Casimir inequalities for a spin-(½, ½, 1) Heisenberg strip with three sites, one triangle and two squares per cell

Each cell n ∈ ℤ has spins aₙ, bₙ and cₙ of lengths ½, ½ and 1 (ħ = 1), and

H = Σₙ [2 (aₙ·bₙ + aₙ·cₙ + aₙ·aₙ₊₁ + bₙ·cₙ₊₁ + cₙ·aₙ₊₂) + bₙ·cₙ].

Bound the ground-state energy per cell, e, in exact rationals by adding angular momenta.

Bounds and percentage ranges are rounded outwards (lower ends down, upper ends up), but a fraction's decimal after ≈ is rounded to the nearest. The gap and percentages come from the printed bounds.

Averaged over n, let x = ⟨aₙ·bₙ⟩, y = ⟨aₙ·cₙ⟩, z = ⟨aₙ·aₙ₊₁⟩, u = ⟨bₙ·cₙ⟩, v = ⟨bₙ·cₙ₊₁⟩ and w = ⟨cₙ·aₙ₊₂⟩, so that e = 2x + 2y + 2z + u + 2v + 2w. A block here is two groups of spins, with one coupling inside each and one between them. The pairs in a group of total length A add up to [A(A + 1) − Σs(s + 1)]/2, and groups of lengths A ≥ B have a scalar product in [−B(A + 1), AB]. A block's lowest level is a linear inequality on the means, and a linear program combines these.

Single bonds give x ≥ −3/4, y ≥ −1, z ≥ −3/4, u ≥ −1, v ≥ −1 and w ≥ −1, so e ≥ −3/2 − 2 − 3/2 − 1 − 2 − 2 = −10.

Blocks of three spins:
- With a₁ + b₁ of length 0 or 1, c₁·(a₁ + b₁) + 2 a₁·b₁ is at least 0 − 3/2 = −3/2 or −2 + 1/2 = −3/2, so 2x + y + u ≥ −3/2 (the last optimum had −7/2).
- a₁·(c₁ + a₂) ≥ −½×(3/2 + 1), so y + z ≥ −5/4 (was −7/4).
- a₃·(c₁ + c₃) ≥ −½×(2 + 1), so y + w ≥ −3/2 (was −2).
- a₃·(c₁ + a₂) ≥ −½×(3/2 + 1), so z + w ≥ −5/4 (was −7/4).
Then e = (2x + y + u) + (1/2)(y + z) + (1/2)(y + w) + (3/2)(z + w) + 2v ≥ −3/2 − 5/8 − 3/4 − 15/8 − 2 = −27/4 = −6.75. An optimal point is x = −1/4, y = −3/4, z = −1/2, u = −1/4, v = −1, w = −3/4.

Blocks of four spins:
- a₃·(c₁ + a₂ + a₄) ≥ −½×(2 + 1), so 2z + w ≥ −3/2 (was −7/4).
Then e = (2x + y + u) + (y + w) + (2z + w) + 2v ≥ −3/2 − 3/2 − 3/2 − 2 = −13/2 = −6.5. An optimal point is x = −1/4, y = −1/2, z = −1/4, u = −1/2, v = −1, w = −1. Such blocks of five or six gain nothing in x, y, z, u, v and w alone.

Bring in the uncoupled p = ⟨bₙ·aₙ₊₂⟩ and q = ⟨aₙ·aₙ₊₂⟩, which must cancel in the end:
- (a₁ + b₁ + c₁ + a₃)² ≥ 3/4 (spin ½ or more) puts its six pairs' sum at or above (3/4 − 3×3/4 − 2)/2, so x + y + u + w + p + q ≥ −7/4.
- b₁·(a₁ + c₂) ≥ −½×(3/2 + 1), so x + v ≥ −5/4.
- With a₁ + b₁ of length 0 or 1, −2 a₃·(a₁ + b₁) + a₁·b₁ is at least 0 − 3/4 = −3/4 or −1 + 1/4 = −3/4, so x − 2p − 2q ≥ −3/4.
- a₃·(c₁ + a₂ + c₃ + a₄) ≥ −½×(3 + 1), so y + 2z + w ≥ −2.
Then e = (x + y + u + w + p + q) + (1/2)(x + v) + (1/2)(x − 2p − 2q) + (y + 2z + w) + (3/2)v ≥ −7/4 − 5/8 − 3/8 − 2 − 3/2 = −25/4 = −6.25. An optimal point is x = −1/4, y = −1/2, z = −3/8, u = −1/2, v = −1, w = −3/4, p = 1/5, q = 1/20.

All two-group blocks of up to six among nine consecutive spins (ordered a₁, b₁, c₁, a₂, …), with 24 unknowns, give e ≥ −5.5798 from 20 inequalities, a separate certificate that is not printed. The uncoupled p and q were picked with hindsight, by trying subsets of the means in this program's certificate.

From above, take products of blocks in which two groups at full length are coupled to their least total spin. The projection theorem gives the moments, and a bond between blocks has their product. Periods of 1, 2 and 3 cells were searched.
- Single spins, repeated every two cells: point a₁, b₂, c₂ up and b₁, c₁, a₂ down. Then x = −1/4, y = −1/2, z = −1/4, u = 1/2, v = −1/2 and w = −1/2, so e ≤ −7/2 = −3.5.
- Pairs, repeated every two cells: couple c₂ with b₁ to total spin ½, pointing up, so that ⟨b₁·c₂⟩ = −1, ⟨cᶻ₂⟩ = 2/3 and ⟨bᶻ₁⟩ = −1/6; likewise c₃ with b₂, pointing down; point a₁ up and a₂ down. Then x = −1/12, y = −1/3, z = −1/4, u = 1/9, v = −1 and w = −1/3, so e ≤ −35/9 ≈ −3.8889.
- Up to four spins, repeated every two cells: couple a₁ + c₂ (spin 3/2) with b₁ to total spin 1, pointing up, so that ⟨a₁·b₁⟩ = −5/12, ⟨b₁·c₂⟩ = −5/6, ⟨aᶻ₁⟩ = 5/12, ⟨cᶻ₂⟩ = 5/6 and ⟨bᶻ₁⟩ = −1/4; likewise a₂ + c₃ with b₂, pointing down. Then x = −5/12, y = −25/72, z = −25/144, u = 5/24, v = −5/6 and w = −25/72, so e ≤ −145/36 ≈ −4.0278.

Numerically, locally translation-invariant density matrices on 9 spins certify e ≥ −5.239 (0.6 s for the best cluster tried), and a matrix-product state of bond dimension 32 certifies e ≤ −5.003 (2 s). The gap between the rational bounds −5.5798 (from all two-group blocks) and −145/36 is 1.55, about 31% of |e| ≈ 5.003. By the numerical bounds, the rational lower bound's own error is 21 to 38% of that gap.

The matrix-product state has x = −0.201, y = −0.597, z = −0.247, u = 0.171, v = −0.932, w = −0.610, p = −0.114 and q = 0.190 (uncertified). Its excess over −25/4 is the sum of each inequality's slack times its multiplier:

inequality | slack | multiplier | product
x + y + u + w + p + q ≥ −7/4 | 0.589 | 1 | 0.589
x + v ≥ −5/4 | 0.117 | 1/2 | 0.059
x − 2p − 2q ≥ −3/4 | 0.397 | 1/2 | 0.199
y + 2z + w ≥ −2 | 0.299 | 1 | 0.299
v ≥ −1 | 0.068 | 3/2 | 0.102

These products, from the rounded means, add up to 1.248.

With coupling J on the x, y, z, v and w bonds, e = Jx + Jy + Jz + u + Jv + Jw. Keep to coupled pairs. Other blocks then matter too:
- With a₁ + c₁ of length ½ or 3/2, 3 b₁·(a₁ + c₁) + a₁·c₁ is at least −9/4 − 1 = −13/4 or −15/4 + 1/2 = −13/4, so 3x + y + 3u ≥ −13/4.
- b₁·(c₁ + c₂) ≥ −½×(2 + 1), so u + v ≥ −3/2.

J | optimal x, y, z, u, v, w | e ≥
0 to 1/2 | 1/12, −1/2, −1/4, −1, −1/2, −1 | −1 − (13/6)J
1/2 to 2/3 | −1/12, −1/2, −1/4, −5/6, −2/3, −1 | −5/6 − (5/2)J
2/3 to 4 | −1/4, −1/2, −1/4, −1/2, −1, −1 | −1/2 − 3J